An expectation value from energy bounds for a linear rotor in an axial field

(a) A linear rotor has H = L² + V with V = −cos²θ, in units of its rotational constant. E₀ is its lowest energy with L_z = 2. Enclose ⟨cos²θ⟩₀, the average in the eigenstate of energy E₀.
(b) As in (a), with V = −16 cos²θ.

Bounds are rounded outwards (lower ones down, upper ones up). Gaps and percentages come from the rounded numbers as printed.

(a) Writing ψ = f(θ) sin²θ e^(2iϕ) turns H into −∇² + V on f, where ∇²f = f″ + 5f′ cot θ, with weight sin⁵θ, and V gains the constant 6. With c = cos θ ∈ [−1, 1] and the constant 6 included, V = 6 − c².

If H + λO ≥ e, then E₀ + λ⟨O⟩₀ ≥ e. With an upper bound on E₀, each sign of λ bounds ⟨O⟩₀ from one side. Here O = c². Take f = 1 + c²/6 − c⁴/6, so that f′ = (2c³/3 − c/3) sin θ. Averaging over the normalized measure, ⟨cⁿ⁺²⟩/⟨cⁿ⟩ = (n + 1)/(n + 7) and odd moments vanish, so ⟨c²⟩ = 1/7, ⟨c⁴⟩ = 1/21, ⟨c⁶⟩ = 5/231, ⟨c⁸⟩ = 5/429 and ⟨c¹⁰⟩ = 1/143. Then
  norm = ⟨c⁸/36 − c⁶/18 − 11c⁴/36 + c²/3 + 1⟩ = 5/15444 − 5/4158 − 11/756 + 1/21 + 1 = 9299/9009
  kinetic = ⟨−4c⁸/9 + 8c⁶/9 − 5c⁴/9 + c²/9⟩ = −20/3861 + 40/2079 − 5/189 + 1/63 = 94/27027
  potential = ⟨−c¹⁰/36 + 2c⁸/9 − c⁶/36 − 13c⁴/6 + c² + 6⟩ = −1/5148 + 10/3861 − 5/8316 − 13/126 + 1/7 + 6 = 163283/27027
and E₀ ≤ (94/27027 + 163283/27027)/(9299/9009) = 54459/9299 < 5.857. That decimal is used below.

For real W(θ), integrating ‖f′ + Wf‖² by parts gives H = A†A + U, with A = d/dθ + W and U = V + div W − W², where div W = W′ + 5W cot θ. As A†A ≥ 0, H ≥ inf U, and a number lies under U if the difference can be written with no negative term.

With λ = 3, V becomes 2c² + 6. For W = −(7c/25) sin θ,
  div W = 7/25 − 49c²/25 and W² = 49c²/625 − 49c⁴/625
  U = 49c⁴/625 − 24c²/625 + 157/25
  U − 3922/625 = 49c⁴/625 − 24c²/625 + 3/625 = (48/625)(c² − 1/4)² + c⁴/625 ≥ 0
so H + 3O ≥ 3922/625 = 6.2752. Hence ⟨O⟩₀ ≥ (3922/625 − 5.857)/3 = 697/5000 = 0.1394.

With λ = −3, V becomes 6 − 4c². For W = (3c/5) sin θ,
  div W = 21c²/5 − 3/5 and W² = 9c²/25 − 9c⁴/25
  U = 9c⁴/25 − 4c²/25 + 27/5
  U − 1211/225 = 9c⁴/25 − 4c²/25 + 4/225 = (9/25)(c² − 2/9)² ≥ 0
so H − 3O ≥ 1211/225 > 5.3822. Hence ⟨O⟩₀ ≤ (1211/225 − 5.857)/(−3) = 4273/27000 < 0.1583.

So 0.1394 ≤ ⟨cos²θ⟩₀ ≤ 0.1583, a gap of 11% of the observable's standard deviation (0.168). Numerically (uncertified) ⟨cos²θ⟩₀ ≈ 0.14685. On the same scale the lower bound misses it by 4.4%, and the upper by 6.8%.

(b) With c = cos θ ∈ [−1, 1] and the constant 6 included, V = 6 − 16c².

Take f = 1 + 3c²/2 + c⁴, so that f′ = (−4c³ − 3c) sin θ. Averaging over the normalized measure, ⟨cⁿ⁺²⟩/⟨cⁿ⟩ = (n + 1)/(n + 7) and odd moments vanish, so ⟨c²⟩ = 1/7, ⟨c⁴⟩ = 1/21, ⟨c⁶⟩ = 5/231, ⟨c⁸⟩ = 5/429 and ⟨c¹⁰⟩ = 1/143. Then
  norm = ⟨c⁸ + 3c⁶ + 17c⁴/4 + 3c² + 1⟩ = 5/429 + 5/77 + 17/84 + 3/7 + 1 = 6837/4004
  kinetic = ⟨−16c⁸ − 8c⁶ + 15c⁴ + 9c²⟩ = −80/429 − 40/231 + 5/7 + 9/7 = 1642/1001
  potential = ⟨−16c¹⁰ − 42c⁸ − 50c⁶ − 45c⁴/2 + 2c² + 6⟩ = −16/143 − 70/143 − 250/231 − 15/14 + 2/7 + 6 = 21205/6006
and E₀ ≤ (1642/1001 + 21205/6006)/(6837/4004) = 62114/20511 < 3.029. That decimal is used below.

With λ = 5, V becomes 6 − 11c². For W = (7c/4) sin θ,
  div W = 49c²/4 − 7/4 and W² = 49c²/16 − 49c⁴/16
  U = 49c⁴/16 − 29c²/16 + 17/4
  U − 1273/320 = 49c⁴/16 − 29c²/16 + 87/320 = (145/48)(c² − 3/10)² + c⁴/24 ≥ 0
so H + 5O ≥ 1273/320 > 3.978. Hence ⟨O⟩₀ ≥ (1273/320 − 3.029)/5 = 7593/40000 > 0.189.

With λ = −5, V becomes 6 − 21c². For W = (4c − 5c³/4) sin θ,
  div W = −45c⁴/4 + 127c²/4 − 4 and W² = −25c⁸/16 + 185c⁶/16 − 26c⁴ + 16c²
  U = 25c⁸/16 − 185c⁶/16 + 59c⁴/4 − 21c²/4 + 2
  U − 7/5 = (c² − 1/4)²[(1 − c²)(295/32 − 25c²/16) + 11/256] + 7c²/128 + 433/20480 ≥ 0
so H − 5O ≥ 7/5 = 1.4. Hence ⟨O⟩₀ ≤ (7/5 − 3.029)/(−5) = 1629/5000 < 0.326.

So 0.189 ≤ ⟨cos²θ⟩₀ ≤ 0.326, a gap of 62% of the observable's standard deviation (0.222). Numerically (uncertified) ⟨cos²θ⟩₀ ≈ 0.2430. On the same scale the lower bound misses it by 24%, and the upper by 37%.